Order of two Bloch levels at Γ in an orthorhombic lattice with space group Pnma

A particle in the infinite continuum has H = −∇² + V, with

V = 0.5 C₁ + 0.4 C₂ − 0.3 C₃
C₁ = cos x cos z
C₂ = sin x sin y cos z
C₃ = cos 2x sin y sin z

The coordinates are the phases bᵢ·r of the cell's reciprocal basis, so ∇² = ∂x² + 1.5∂y² + 2∂z², with energies in units of ħ²b₁²/2m. Reciprocal vectors G = (h, j, l) have integer entries, and |G|² = h² + 1.5j² + 2l².

At Bloch vector k = (0, 0, 0), sector A is even under (x, y, z) → (−x + π, y + π, z + π), and odd under (−x, −y, −z) and (−x, y + π, −z). Sector B is odd under (−x + π, y + π, z + π), (−x + π, −y, z + π) and (x + π, y, −z + π). Bound their lowest levels, E_A and E_B, and Δ = E_B − E_A.

Bounds are rounded outwards (lower ones down, upper ones up). Percentages, and bounds on Δ for this V, come from the printed numbers.

Term by term V ≥ −(0.5×1 + 0.4×1 + 0.3×1) = −1.2, and subdividing the cell proves V ≥ v = −0.652.

Sector A has symmetrized waves of kinetic energy 1, 2.5, 3, …, of which 13 are needed.

function | kinetic energy t | mean square
f₁ = sin x | 1 | 1/2
f₂ = cos x sin y | 2.5 | 1/4
f₃ = sin y cos z | 3.5 | 1/4
f₄ = sin x sin y sin z | 4.5 | 1/8
f₅ = sin 2x cos z | 6 | 1/4
f₆ = sin x cos 2y | 7 | 1/4
f₇ = cos 2x sin y cos z | 7.5 | 1/8
f₈ = sin x cos 2z | 9 | 1/4
f₉ = cos x sin y cos 2z | 10.5 | 1/8
f₁₀ = cos 2x sin 2z | 12 | 1/4
f₁₁ = sin 3x sin y sin z | 12.5 | 1/8
f₁₂ = sin x cos 2y cos 2z | 15 | 1/8
f₁₃ = cos 2x cos 2y sin 2z | 18 | 1/8

C₁f₁ = (1/2) f₅
C₂f₁ = (1/2) f₃ − (1/2) f₇
C₃f₁ = −(1/2) f₄ + (1/2) f₁₁
Vf₁ = 0.2 f₃ + 0.15 f₄ + 0.25 f₅ − 0.2 f₇ − 0.15 f₁₁
C₁f₃ = (1/2) f₂ + (1/2) f₉
C₂f₃ = (1/4) f₁ − (1/4) f₆ + (1/4) f₈ − (1/4) f₁₂
C₃f₃ = (1/4) f₁₀ − (1/4) f₁₃
Vf₃ = 0.1 f₁ + 0.25 f₂ − 0.1 f₆ + 0.1 f₈ + 0.25 f₉ − 0.075 f₁₀ − 0.1 f₁₂ + 0.075 f₁₃

So f₁ has energy θ = 1, and squared couplings (after normalization) w₃ = 0.2²/2 = 0.02, w₄ = 0.15²/4 = 0.005625, w₅ = 0.25²/2 = 0.03125, w₇ = 0.2²/4 = 0.01 and w₁₁ = 0.15²/4 = 0.005625. Orthogonal to f₁ and f₃, H ≥ t + v ≥ 2.5 − 0.652 = 1.848. So E = 0.9804 is a lower bound if the Schur complement of H − E on f₁ and f₃ is nonnegative. Each other function lowers that by at most the product of its couplings over t + v − E, which leaves 1/2 × [[a, b], [b, c]], with
a = 0.0196 − 0.005625/2.8676 − 0.03125/4.3676 − 0.01/5.8676 − 0.005625/10.8676 ≥ 0.00826
c = 1.2598 − 0.03125/0.8676 − 0.005/5.3676 − 0.005/7.3676 − 0.015625/8.8676 − 0.0028125/10.3676 − 0.0025/13.3676 − (9/6400)/16.3676 ≥ 1.21986
b = 0.1
As a > 0 and ac ≥ b², E_A ≥ 0.9804. From above, f₁ + u f₃ has energy (1 + 0.2 u + 1.75 u²)/(1 + 0.5 u²), and u = −0.08 gives E_A ≤ 0.9921.

Sector B starts at t = 1, 2, 2.5, …, of which ten are needed.

function | t | mean square
g₁ = cos x | 1 | 1/2
g₂ = cos z | 2 | 1/2
g₃ = sin x sin y | 2.5 | 1/4
g₄ = cos x sin y sin z | 4.5 | 1/8
g₅ = cos 2x cos z | 6 | 1/4
g₆ = sin 2x sin y cos z | 7.5 | 1/8
g₇ = cos x cos 2z | 9 | 1/4
g₈ = sin x sin y cos 2z | 10.5 | 1/8
g₉ = cos 3x sin y sin z | 12.5 | 1/8
g₁₀ = cos 2x sin y sin 2z | 13.5 | 1/8

C₁g₁ = (1/2) g₂ + (1/2) g₅
C₂g₁ = (1/2) g₆
C₃g₁ = (1/2) g₄ + (1/2) g₉
Vg₁ = 0.25 g₂ − 0.15 g₄ + 0.25 g₅ + 0.2 g₆ − 0.15 g₉
C₁g₂ = (1/2) g₁ + (1/2) g₇
C₂g₂ = (1/2) g₃ + (1/2) g₈
C₃g₂ = (1/2) g₁₀
Vg₂ = 0.25 g₁ + 0.2 g₃ + 0.25 g₇ + 0.2 g₈ − 0.15 g₁₀

Here θ = 1, and w₂ = 0.25² = 0.0625, w₄ = 0.15²/4 = 0.005625, w₅ = 0.25²/2 = 0.03125, w₆ = 0.2²/4 = 0.01 and w₉ = 0.15²/4 = 0.005625. Keeping g₁ and g₂, with E = 0.928 below 2.5 − 0.652:
a = 0.072 − 0.005625/2.92 − 0.03125/4.42 − 0.01/5.92 − 0.005625/10.92 ≥ 0.0607
c = 1.072 − 0.02/0.92 − 0.03125/7.42 − 0.01/8.92 − 0.005625/11.92 ≥ 1.0444
b = 0.25
As a > 0 and ac ≥ b², E_B ≥ 0.928. From above, g₁ + u g₂ has energy (1 + 0.5 u + 2 u²)/(1 + u²), and u = −0.24 gives E_B ≤ 0.941.

So far −0.0641 ≤ Δ ≤ −0.0394, which already puts B lower. Now let P project on a sector's n functions of least kinetic energy, listed above or not. Ritz's upper bound ignores the rest. Schur's lower bound keeps the couplings to them, but lowers V to −0.652 among them. Aronszajn's lowers W = V + 0.652 ≥ 0 to WP(PWP)⁻¹PW, and also bounds the second level, which Temple's inequality needs.

sector | n | Ritz (upper) | Schur | Aronszajn | Temple | (upper − best lower)/splitting | time
A | 1 | 1.000 | 0.977 | 0.978 | 0.914 | 43% | 4 ms
A | 3 | 1.000 | 0.977 | 0.979 | 0.947 | 41% | 4 ms
A | 7 | 0.9841 | 0.9818 | 0.9818 | 0.9731 | 4.5% | 4 ms
A | 17 | 0.98250 | 0.98197 | 0.98197 | 0.97854 | 1.0% | 5 ms
A | 38 | 0.98200796 | 0.98200752 | 0.98200752 | 0.98200083 | 0.00086% | 9 ms
B | 1 | 1.00 | 0.86 | 0.88 | 0.79 | 234% | 3 ms
B | 3 | 0.941 | 0.929 | 0.929 | 0.891 | 23% | 3 ms
B | 7 | 0.9332 | 0.9305 | 0.9305 | 0.9161 | 5.3% | 3 ms
B | 16 | 0.93125 | 0.93072 | 0.93072 | 0.92596 | 1.0% | 3 ms
B | 36 | 0.93075191 | 0.93075136 | 0.93075136 | 0.93074008 | 0.0011% | 6 ms

Hence −0.05125660 ≤ Δ ≤ −0.05125561, and B is lower. Among all the levels at this k (uncertified), E_A is band 3 and E_B is band 2.

First-order perturbation theory gives Δ = 0, missing the splitting. Second order gives 1 − 0.02/2.5 − 0.005625/3.5 − 0.03125/5 − 0.01/6.5 − 0.005625/11.5 ≈ 0.982115 for A, which is provably too high, by about 0.21% of |Δ|. For B it gives 1 − 0.0625/1 − 0.005625/3.5 − 0.03125/5 − 0.01/6.5 − 0.005625/11.5 ≈ 0.927615, which is provably too low, by about 6.1% of |Δ|.

By Hellmann–Feynman, ⟨C⟩ is a level's slope in that term's amplitude. Every term has mean 0 in f₁ and g₁. The means in the converged states are uncertified, and the last column is proved.

term | mean in state A | in state B | Δ without the term
C₁ | −0.03 | −0.25 | [0.00797, 0.00798]
C₂ | −0.05 | −0.01 | [−0.0588, −0.0587]
C₃ | 0.01 | 0.01 | [−0.0514, −0.0513]

Removing C₁ reverses the order.